Cutting planes from counting electrons and coupling spins: 7 electrons in 7 orbitals of the radical B=[C]C(=C)F

The radical C₃H₃BF (SMILES B=[C]C(=C)F, with its heavy atoms numbered from the left). It lies in the xy plane. Bond lengths in Å: B–C2, C3–C4 1.36; C2–C3 1.38. We keep 7 electrons in 7 localized ROHF/6-31G orbitals of the doublet, and freeze the other 28. Filled in the mean field: 1 = σ(B–C2), 2 = πz(C2–C3–C4), 3 = π(B–C2). Half filled: 4 = pz(B) + pz(C2) − pz(C4). Empty: 5 = π*(B–C2), 6 = πz*(C3–C4), 7 = σ*(B–C2).

H = Σ h_pq E_pq + ½ Σ (pq|rs)(E_pq E_rs − δ_qr E_ps), where E_pq = a_p†a_q + b_p†b_q, and a and b annihilate up and down electrons. Our bounds are for this finite model, defined by these rounded integrals, with h_pq = h_qp, (pq|rs) = (qp|rs) = (rs|pq) and all others zero. Repulsion integrals under 4 were replaced by their mean field. All energies are in millihartree.
h11 = −3348, h22 = −2144, h33 = −2616, h44 = −2417, h55 = −2176, h66 = −1746, h77 = −2016, h13 = 8, h15 = 4, h17 = 291, h24 = −331, h26 = −112, h35 = 317, h46 = 261
(11|11) = 690, (11|22) = 253, (11|33) = 492, (11|44) = 441, (11|55) = 465, (11|66) = 250, (11|77) = 636, (22|22) = 420, (22|33) = 261, (22|44) = 286, (22|55) = 227, (22|66) = 438, (22|77) = 246, (33|33) = 448, (33|44) = 372, (33|55) = 419, (33|66) = 256, (33|77) = 475, (44|44) = 376, (44|55) = 352, (44|66) = 285, (44|77) = 426, (55|55) = 446, (55|66) = 222, (55|77) = 474, (66|66) = 479, (66|77) = 243, (77|77) = 628
(12|12) = 7, (13|13) = 70, (14|14) = 61, (15|15) = 25, (16|16) = 8, (17|17) = 126, (23|23) = 4, (24|24) = 59, (26|26) = 115, (34|34) = 16, (35|35) = 114, (37|37) = 28, (45|45) = 10, (46|46) = 48, (47|47) = 25, (57|57) = 43, (67|67) = 4
(11|17) = −68, (11|24) = 98, (11|26) = 4, (11|35) = −45, (11|46) = −89, (22|13) = −4, (22|17) = −38, (22|24) = −37, (22|26) = 44, (22|35) = −60, (22|46) = 19, (33|17) = −55, (33|24) = 73, (33|26) = 17, (33|35) = −64, (33|46) = −63, (44|17) = −45, (44|24) = 53, (44|26) = −4, (44|35) = −47, (44|46) = −45, (55|17) = −10, (55|24) = 68, (55|26) = 11, (55|46) = −57, (66|17) = −40, (66|24) = −48, (66|26) = 45, (66|35) = −60, (66|46) = 29, (77|13) = 4, (77|17) = −59, (77|24) = 94, (77|26) = 4, (77|35) = −33, (77|46) = −84
(12|14) = 20, (12|16) = −7, (12|47) = −4, (12|67) = 4, (13|15) = −5, (13|35) = 4, (13|37) = −6, (13|57) = 49, (14|16) = −21, (14|27) = −6, (14|47) = −4, (14|67) = 11, (15|37) = 25, (16|47) = 6, (16|67) = −5, (17|24) = −20, (17|35) = 90, (17|46) = 23, (23|34) = 7, (24|26) = 21, (24|35) = −16, (24|46) = −49, (26|35) = −9, (26|46) = −35, (27|47) = 8, (34|36) = −5, (35|46) = 17, (47|67) = −8

How far can a lower bound on the energy E of the lowest doublet be raised by linear inequalities that can be derived by hand, with no new matrix conditions? The variational 2-RDM (two-electron reduced density matrix) lower bound, or bootstrap, is a semidefinite program. Its unknowns are the one- and two-body moments (expectation values), and it minimizes ⟨H⟩ under conditions that the true state meets. The moments that it finds, the minimizer, need not be those of any state. They can be taken real, and averaged over spin rotations and the changes of orbitals' signs that leave H unchanged. For an open shell, averaging over rotations makes the program smaller but the bound weaker. We start with the sum rules ⟨N⟩ = 7, ⟨E_pq N⟩ = 7⟨E_pq⟩ and ⟨S²⟩ = ¾, and with ⟨O†O⟩ ≥ 0 for every O that removes two electrons (the P condition), adds two (Q) or moves one (G). At each step we try several further conditions, and keep the cheapest that gains at least nine tenths as much as the best.

For orbital 1, say, n1 = E11, m1 = 2 − n1, q1 = n1 − 1, S1 is its spin, and z1, s1 and d1 project on zero, single and double occupation. A configuration lists the number of electrons in each orbital. The upper bound comes from a truncated configuration-interaction (CI) trial state, here CISDT (up to three electrons moved from 2221000), at −11216.367. Its main configurations, with their weights rounded down, are 2221000 92.0%, 2121010 2.5%, 2201200 1.9%, 2021020 1.8%, 1211101 0.56%, 0221002 0.18%. We build several such states with the help of full CI, which is affordable here, and pick one with a small error. Full CI also guides the search, by showing how much is left to gain. Numbers are computed in floating point unless they are called proved. Proved bounds are rounded outwards. Unproved energies and gains can be off by 1 in their last digit, as we round them so that they add up. Working uses the printed numbers, an expectation value given without working uses the unrounded moments, and a 0 may be a small number rounded.

Step 1. P, Q and G give −11226.554, which leaves a gap of 10.187. We show a few of the moments, rounded, in units of 10⁻⁴. We mostly pick ones that differ a lot from the trial state's, or that a test below depends on.
moment | meaning | trial state | minimizer
z2 | πz(C2–C3–C4) empty | 190 | 341
m2m3 | holes in πz(C2–C3–C4) times holes in π(B–C2) | 19 | 778
m2n6 | holes in πz(C2–C3–C4) times electrons in πz*(C3–C4) | 1048 | 1387
m2q4 | holes in πz(C2–C3–C4) times excess electrons in orbital 4 | 12 | 192
m3n6 | holes in π(B–C2) times electrons in πz*(C3–C4) | 18 | 781
S3·S4 | spin correlation of π(B–C2) and orbital 4 | 0 | 160
E62² | a pair from πz(C2–C3–C4) to πz*(C3–C4) | −2592 | −3052
Against the trial state, the minimizer changes the terms of H that move no electrons by +18.15. Among the others, it saves most on moving a pair from πz(C2–C3–C4) to πz*(C3–C4) (−5.30), then two electrons from σ(B–C2) and π(B–C2) to π*(B–C2) and σ*(B–C2) (−4.66), then a pair from π(B–C2) to π*(B–C2) (−3.82).

To find the numbered tests, we scan thousands of simple inequalities at the minimizer, and pick a few that it breaks, favouring short ones with a large estimated gain. For contrast, we sometimes add one that it meets.

(1) Let F be the part of H on π(B–C2), orbital 4 and π*(B–C2), with the mean field of electrons outside (2 in orbital 1, 2 in orbital 2), which makes h33 = −1184, h44 = −1083, h55 = −817, h34 = 0, h35 = 112 and h45 = 0.
Diagonalizing it for each number of electrons and spin that can occur there, and rounding down to eighths, shows that F is at least: (0, 0) 0, (1, ½) −1215.5, (2, 0) −1943.125, (2, 1) −1922.625, (3, ½) −2293.625, (3, 3/2) −2081, (4, 0) −2283.625, (4, 1) −2064, (5, ½) −1659.375, (6, 0) −606.
With X = n3 + n4 + n5 − 3 and T = S3 + S4 + S5, it follows that F ≥ L = −2347.625 − 110 X + 173 X² + 71 T². This is a subsystem constraint.
As plain numbers, the minimizer has ⟨F⟩ = −2286.98, ⟨X⟩ = 0.0019, ⟨X²⟩ = 0.0174 and ⟨T²⟩ = 0.8028, so ⟨F − L⟩ = −2286.98 + 2347.625 + 110(0.0019) − 173(0.0174) − 71(0.8028) = 0.845, so it holds. The trial state gives 4.38.

(2) An odd number of electrons in πz(C2–C3–C4), orbital 4 and πz*(C3–C4) leaves a net spin. With Y = m2 − q4 − n6 and T = S2 + S4 + S6, Y + 2Tz is odd, so its square is at least 1, and averaging over rotations gives 3Y² + 4T² ≥ 3.
⟨Y²⟩ = ⟨1 + m2 + n6 + 2 z2 − s4 + 2 d6 − 2 m2q4 − 2 m2n6 + 2 q4n6⟩ = 10000 + 791 + 777 + 2(341) − 9651 + 2(345) − 2(192) − 2(1387) + 2(−14) = 103
⟨T²⟩ = ⟨¾ s2 + ¾ s4 + ¾ s6 + 2 S2·S4 + 2 S2·S6 + 2 S4·S6⟩ = ¾(108) + ¾(9651) + ¾(86) + 2(−245) + 2(21) + 2(−168) ≈ 6600
⟨3Y² + 4T² − 3⟩ = 3(103) + 4(6600) − 30000 = −3291, which is impossible. The trial state gives 22.4.

(3) The spin of orbital 4 can couple to πz(C2–C3–C4) only while that holds one electron, and S2·S4 is −¾ in a singlet and ¼ in a triplet. So S2·S4 ≥ −¾ s2.
⟨¾ s2 + S2·S4⟩ = ¾(108) + (−245) = −164, which is impossible. The trial state gives 93. Mixing in 164/257 ≈ 64% of the trial state would repair it, so alone it can close at most that much of the gap.

(4) Let T = S3 + S5, the spin of π(B–C2) and π*(B–C2), and R = S − T. They must couple to spin ½, so T·S = ½(S² + T² − R²) is 0 if T² = 0, and otherwise has these ranges: T² = ¾, −¼ to ¾; T² = 2, −½ to 1. So T² − T·S ≥ 0.
⟨T·R⟩ = ⟨S1·S3 + S2·S3 + S3·S4 + S3·S6 + S3·S7 + S1·S5 + S2·S5 + S4·S5 + S5·S6 + S5·S7⟩ = −53 + 49 + 160 + 46 + 22 + 26 + 7 + 133 + 6 + (−44) = 352
With T·S = T² + T·R, ⟨T² − T·S⟩ = ⟨−T·R⟩ = −352, which is impossible. The trial state gives 25.3.

A condition's cost is its number of Lagrange multipliers: one for an equation or inequality, and r(r + 1)/2 for each spin block with r rows, which makes 3724 for P, Q and G. Its gain is the rise in the bound when we add it and solve again.
condition | cost | gain
(2) alone | 1 | 1.669
(3) alone | 1 | 0.436
(4) alone | 1 | 0.734
(4) for every choice of orbitals | 21 | 1.330
(2) for every choice of orbitals | 35 | 1.859
(3) for every choice of orbitals | 42 | 0.820
We keep (2) for every choice of orbitals, and the gap falls to 8.328.

Step 2.
moment | meaning | trial state | minimizer
z1 | σ(B–C2) empty | 22 | 54
m3n5 | holes in π(B–C2) times electrons in π*(B–C2) | 884 | 1067
m3n6 | holes in π(B–C2) times electrons in πz*(C3–C4) | 18 | 791
n5n6 | electrons in π*(B–C2) times electrons in πz*(C3–C4) | 18 | 776
E62² | a pair from πz(C2–C3–C4) to πz*(C3–C4) | −2592 | −3162

(5) The spin of π*(B–C2) can couple to σ(B–C2) only while that holds one electron. So S1·S5 ≤ ¼ s1.
⟨¼ s1 − S1·S5⟩ = ¼(38) − 21 = −11.5, which is impossible. The trial state gives 1.

(6) The spin of σ(B–C2) can't pair fully with π(B–C2) and σ*(B–C2) at once. They have spin j ≤ 1, and its product with a spin ½ is at least −(j + 1)/2. So S1·(S3 + S7) ≥ −s1.
⟨s1 + S1·S3 + S1·S7⟩ = 38 + (−37) + (−27) = −26, which is impossible. The trial state gives 1.8.

(7) X = m3 − n5, or 2 less the electrons in π(B–C2) and π*(B–C2), takes integer values, so X² ≥ X.
⟨X⟩ = ⟨m3 − n5⟩ = 648 − 570 = 78
⟨X²⟩ = ⟨m3 + n5 + 2 z3 + 2 d5 − 2 m3n5⟩ = 648 + 570 + 2(235) + 2(240) − 2(1067) = 34
⟨½X(X − 1)⟩ = ½(34) − ½(78) = −22, which is impossible. The trial state gives 6.6. So alone it can close at most 22/28.6 ≈ 77% of the gap.

A triangle inequality says that the probabilities of an occupation pattern on three spin orbitals and of its opposite have a nonnegative sum.
condition | cost | gain
(5) alone | 1 | 0.071
(6) alone | 1 | 0.187
(7) alone | 1 | 0.054
(7) for every choice of orbitals | 21 | 0.054
(4) for every choice of orbitals | 21 | 0.060
(5) for every choice of orbitals | 42 | 0.097
(3) for every choice of orbitals | 42 | 0.022
(6) for every choice of orbitals | 105 | 0.237
all triangle inequalities | 728 | 0.189
The last addition has cut the gain of (4) for every choice of orbitals from 1.330 to 0.060. We keep (6) for every choice of orbitals, and the gap falls to 8.091.

Step 3. The unit is now 10⁻⁵.
moment | meaning | trial state | minimizer
m1n7 | holes in σ(B–C2) times electrons in σ*(B–C2) | 1364 | 2315
m3n5 | holes in π(B–C2) times electrons in π*(B–C2) | 8841 | 10507
m3n6 | holes in π(B–C2) times electrons in πz*(C3–C4) | 183 | 7262
n5n6 | electrons in π*(B–C2) times electrons in πz*(C3–C4) | 176 | 7362
E62² | a pair from πz(C2–C3–C4) to πz*(C3–C4) | −25917 | −31520

(8) An odd number of electrons in π(B–C2), π*(B–C2) and πz*(C3–C4) leaves a net spin. With Y = m3 − n5 + n6 − 1 and T = S3 + S5 + S6, Y + 2Tz is odd, so 3Y² + 4T² ≥ 3.
⟨Y²⟩ = ⟨1 − m3 + 3 n5 − n6 + 2 z3 + 2 d5 + 2 d6 − 2 m3n5 + 2 m3n6 − 2 n5n6⟩ = 100000 − 6120 + 3(5612) − 7826 + 2(2428) + 2(2367) + 2(2979) − 2(10507) + 2(7262) − 2(7362) = 97224
⟨T²⟩ = ⟨¾ s3 + ¾ s5 + ¾ s6 + 2 S3·S5 + 2 S3·S6 + 2 S5·S6⟩ = ¾(1263) + ¾(878) + ¾(1868) + 2(−429) + 2(−296) + 2(−449) ≈ 659
⟨3Y² + 4T² − 3⟩ = 3(97224) + 4(659) − 300000 = −5692, which is impossible. The trial state gives 1408. So alone it can close at most 5692/7100 ≈ 80% of the gap.

(9) X = m1 − n7, or 2 less the electrons in σ(B–C2) and σ*(B–C2), takes integer values, so X² ≥ X.
⟨X⟩ = ⟨m1 − n7⟩ = 1529 − 1360 = 169
⟨X²⟩ = ⟨m1 + n7 + 2 z1 + 2 d7 − 2 m1n7⟩ = 1529 + 1360 + 2(499) + 2(394) − 2(2315) = 45
⟨½X(X − 1)⟩ = ½(45) − ½(169) = −62, which is impossible. The trial state gives 80. So alone it can close at most 62/142 ≈ 44% of the gap.

condition | cost | gain
(8) alone | 1 | 0.028
(9) alone | 1 | 0.068
(9) for every choice of orbitals | 21 | 0.079
(5) for every choice of orbitals | 42 | 0.016
(8) for every choice of orbitals | 105 | 0.077
all triangle inequalities | 728 | 0.109
We keep all triangle inequalities, and the gap falls to 7.982.

In one more step we solve with 4 conditions, but the one that we would keep narrows the gap by under 1%. We stop without it.

Erdahl's T1 condition is ⟨O†O + OO†⟩ ≥ 0 for any sum O of products of three annihilators. The three-body terms cancel. T2 is like T1, but for products of a creator followed by two annihilators. T2′ extends T2 by letting each of its two squares add its own single annihilators, on any of the same orbitals, to O.
These three additions cost 868, and close 22% of the gap. Leaving out each addition in turn would lose 0.000, 0.157 and 0.109. So (2) for every choice of orbitals could now be dropped. For comparison, P, Q and G would leave 3.654 with all of T1 at a cost of 6958, or 1.997 with all of T2′ at a cost of 74781. On top of all of T2′, our inequalities would add next to nothing.

For the member of the multiplet with Sz = S, which S₊ annihilates, instead of the average over rotations, P, Q and G alone would cost 10675 and leave an energy gap of 5.292.

For the conditions that we kept, the Lagrange multipliers write H as a constant plus terms with nonnegative expectation values (a sum-of-squares certificate, too long to print). Rounding them and the trial state, checking in exact arithmetic and rounding the result outwards proves −11224.350 ≤ E ≤ −11216.367.
Evaluating the certificate in the trial state shows where the remaining gap is, rounded so as to add up: 1.026 in P, 0.934 in Q, 5.800 in G, 0.022 in (2) for every choice of orbitals, 0.035 in (6) for every choice of orbitals and 0.165 in all triangle inequalities. Full CI gives −11218.181, so 1.814 of the gap is the trial state's own error.